Envelope bounds from Coulomb and oscillator tangents

(a) A particle in two dimensions has H = −∇² + V with V = 2r + (1/2) ln r + ln(r² + 1) (ħ²/2m = 1). E(n, ℓ) is the level with n radial nodes and angular momentum ℓ. Enclose E(0, 0), E(0, 8) and E(1, 5).
(b) As in (a), with V = 2r + ln r + ln(r² + 1).
(c) As in (a), with V = 2r + 4 ln r + ln(r² + 1).

Bounds are rounded outwards (lower ones down, upper ones up). Percentage gaps come from the rounded numbers as printed.

(a) Here V′ = 2 + 1/(2r) + 2r/(r² + 1), and
  (r²V′)′ = 2r²(r² + 3)/(r² + 1)² + 4r + 1/2 ≥ 0
  (V′/r)′ = −4r/(r² + 1)² − 2/r² − 1/r³ ≤ 0
So V is convex in −1/r and concave in r². It lies above each tangent A − Z/r, with levels A − Z²/(2n + 2ℓ + 1)², and below each tangent B + ω²r², with levels B + ω(4n + 2ℓ + 2).

E(0, 0). The best Coulomb contact solves r³V′ = 1/2, near r = 0.509. At r = 1/2, Z = r²V′ = 19/20 and A = V + rV′ = 29/10 − (1/2) ln 2 + ln(5/4), so E ≥ 29/10 − (1/2) ln 2 + ln(5/4) − (19/20)² > 1.87. For the oscillator r³V′ = 2 near 0.823. At r = 3/4, ω² = V′/(2r) = 544/225 and B = V − rV′/2 = 7/50 + ln(25/16) + ln(3/4)/2, so E ≤ 7/50 + ln(25/16) + ln(3/4)/2 + 2√(544/225) < 3.56.

E(0, 8). The best Coulomb contact solves r³V′ = 289/2, near r = 3.80. At r = 15/4, Z = r²V′ = 17835/482 and A = V + rV′ = 8371/482 + ln(15/4)/2 + ln(241/16), so E ≥ 8371/482 + ln(15/4)/2 + ln(241/16) − (17835/8194)² > 16.00. For the oscillator r³V′ = 162 near 3.96. At r = 4, ω² = V′/(2r) = 353/1088 and B = V − rV′/2 = 191/68 + ln 17 + (1/2) ln 4, so E ≤ 191/68 + ln 17 + (1/2) ln 4 + 18√(353/1088) < 16.59.

E(1, 5). The best Coulomb contact solves r³V′ = 169/2, near r = 3.14. At r = 3, Z = r²V′ = 249/10 and A = V + rV′ = 143/10 + ln 10 + (1/2) ln 3, so E ≥ 143/10 + ln 10 + (1/2) ln 3 − (249/130)² > 13.48. For the oscillator r³V′ = 128 near 3.64. At r = 7/2, ω² = V′/(2r) = 991/2597 and B = V − rV′/2 = 493/212 + ln(53/4) + ln(7/2)/2, so E ≤ 493/212 + ln(53/4) + ln(7/2)/2 + 16√(991/2597) < 15.42.

The bounds, and their gap as a share of the state's kinetic energy, are
level | lower | upper | numerical (uncertified) | kinetic energy (uncertified) | gap
E(0, 0) | 1.87 | 3.56 | 3.118 | 1.35 | 125%
E(0, 8) | 16.00 | 16.59 | 16.400 | 5.11 | 12%
E(1, 5) | 13.48 | 15.42 | 14.837 | 4.67 | 42%

(b) Here V′ = 2 + 1/r + 2r/(r² + 1), and
  (r²V′)′ = 2r²(r² + 3)/(r² + 1)² + 4r + 1 ≥ 0
  (V′/r)′ = −4r/(r² + 1)² − 2/r² − 2/r³ ≤ 0
So V is convex in −1/r and concave in r².

E(0, 0). The best Coulomb contact solves r³V′ = 1/2, near r = 0.467. At r = 1/2, Z = r²V′ = 6/5 and A = V + rV′ = 17/5 − ln 2 + ln(5/4), so E ≥ 17/5 − ln 2 + ln(5/4) − (6/5)² > 1.48. For the oscillator r³V′ = 2 near 0.777. At r = 2/3, ω² = V′/(2r) = 345/104 and B = V − rV′/2 = −11/78 + ln(13/9) + ln(2/3), so E ≤ −11/78 + ln(13/9) + ln(2/3) + 2√(345/104) < 3.47.

E(0, 8). The best Coulomb contact solves r³V′ = 289/2, near r = 3.74. At r = 11/3, Z = r²V′ = 21868/585 and A = V + rV′ = 3418/195 + ln(11/3) + ln(130/9), so E ≥ 3418/195 + ln(11/3) + ln(130/9) − (21868/9945)² > 16.66. For the oscillator r³V′ = 162 near 3.90. At r = 4, ω² = V′/(2r) = 185/544 and B = V − rV′/2 = 87/34 + ln 17 + ln 4, so E ≤ 87/34 + ln 17 + ln 4 + 18√(185/544) < 17.28.

E(1, 5). The best Coulomb contact solves r³V′ = 169/2, near r = 3.07. At r = 3, Z = r²V′ = 132/5 and A = V + rV′ = 74/5 + ln 10 + ln 3, so E ≥ 74/5 + ln 10 + ln 3 − (132/65)² > 14.07. For the oscillator r³V′ = 128 near 3.58. At r = 7/2, ω² = V′/(2r) = 1044/2597 and B = V − rV′/2 = 110/53 + ln(53/4) + ln(7/2), so E ≤ 110/53 + ln(53/4) + ln(7/2) + 16√(1044/2597) < 16.06.

The bounds, and their gap as a share of the state's kinetic energy, are
level | lower | upper | numerical (uncertified) | kinetic energy (uncertified) | gap
E(0, 0) | 1.48 | 3.47 | 2.871 | 1.53 | 130%
E(0, 8) | 16.66 | 17.28 | 17.071 | 5.29 | 12%
E(1, 5) | 14.07 | 16.06 | 15.431 | 4.86 | 41%

(c) Here V′ = 2 + 4/r + 2r/(r² + 1), and
  (r²V′)′ = 2r²(r² + 3)/(r² + 1)² + 4r + 4 ≥ 0
  (V′/r)′ = −4r/(r² + 1)² − 2/r² − 8/r³ ≤ 0
So V is convex in −1/r and concave in r².

E(0, 0). The best Coulomb contact solves r³V′ = 1/2, near r = 0.322. At r = 1/3, Z = r²V′ = 73/45 and A = V + rV′ = 83/15 − 4 ln 3 + ln(10/9), so E ≥ 83/15 − 4 ln 3 + ln(10/9) − (73/45)² > −1.39. For the oscillator r³V′ = 2 near 0.592. At r = 1/2, ω² = V′/(2r) = 54/5 and B = V − rV′/2 = −17/10 − 4 ln 2 + ln(5/4), so E ≤ −17/10 − 4 ln 2 + ln(5/4) + 2√(54/5) < 2.33.

E(0, 8). The best Coulomb contact solves r³V′ = 289/2, near r = 3.39. At r = 10/3, Z = r²V′ = 40880/981 and A = V + rV′ = 6268/327 + 4 ln(10/3) + ln(109/9), so E ≥ 6268/327 + 4 ln(10/3) + ln(109/9) − (40880/16677)² > 20.46. For the oscillator r³V′ = 162 near 3.54. At r = 7/2, ω² = V′/(2r) = 1362/2597 and B = V − rV′/2 = 61/106 + 4 ln(7/2) + ln(53/4), so E ≤ 61/106 + 4 ln(7/2) + ln(53/4) + 18√(1362/2597) < 21.21.

E(1, 5). The best Coulomb contact solves r³V′ = 169/2, near r = 2.74. At r = 8/3, Z = r²V′ = 19424/657 and A = V + rV′ = 3596/219 + 4 ln(8/3) + ln(73/9), so E ≥ 3596/219 + 4 ln(8/3) + ln(73/9) − (19424/8541)² > 17.26. For the oscillator r³V′ = 128 near 3.23. At r = 3, ω² = V′/(2r) = 59/90 and B = V − rV′/2 = 1/10 + 4 ln 3 + ln 10, so E ≤ 1/10 + 4 ln 3 + ln 10 + 16√(59/90) < 19.76.

The bounds, and their gap as a share of the state's kinetic energy, are
level | lower | upper | numerical (uncertified) | kinetic energy (uncertified) | gap
E(0, 0) | −1.39 | 2.33 | 0.808 | 2.76 | 135%
E(0, 8) | 20.46 | 21.21 | 20.919 | 6.42 | 12%
E(1, 5) | 17.26 | 19.76 | 18.806 | 5.99 | 42%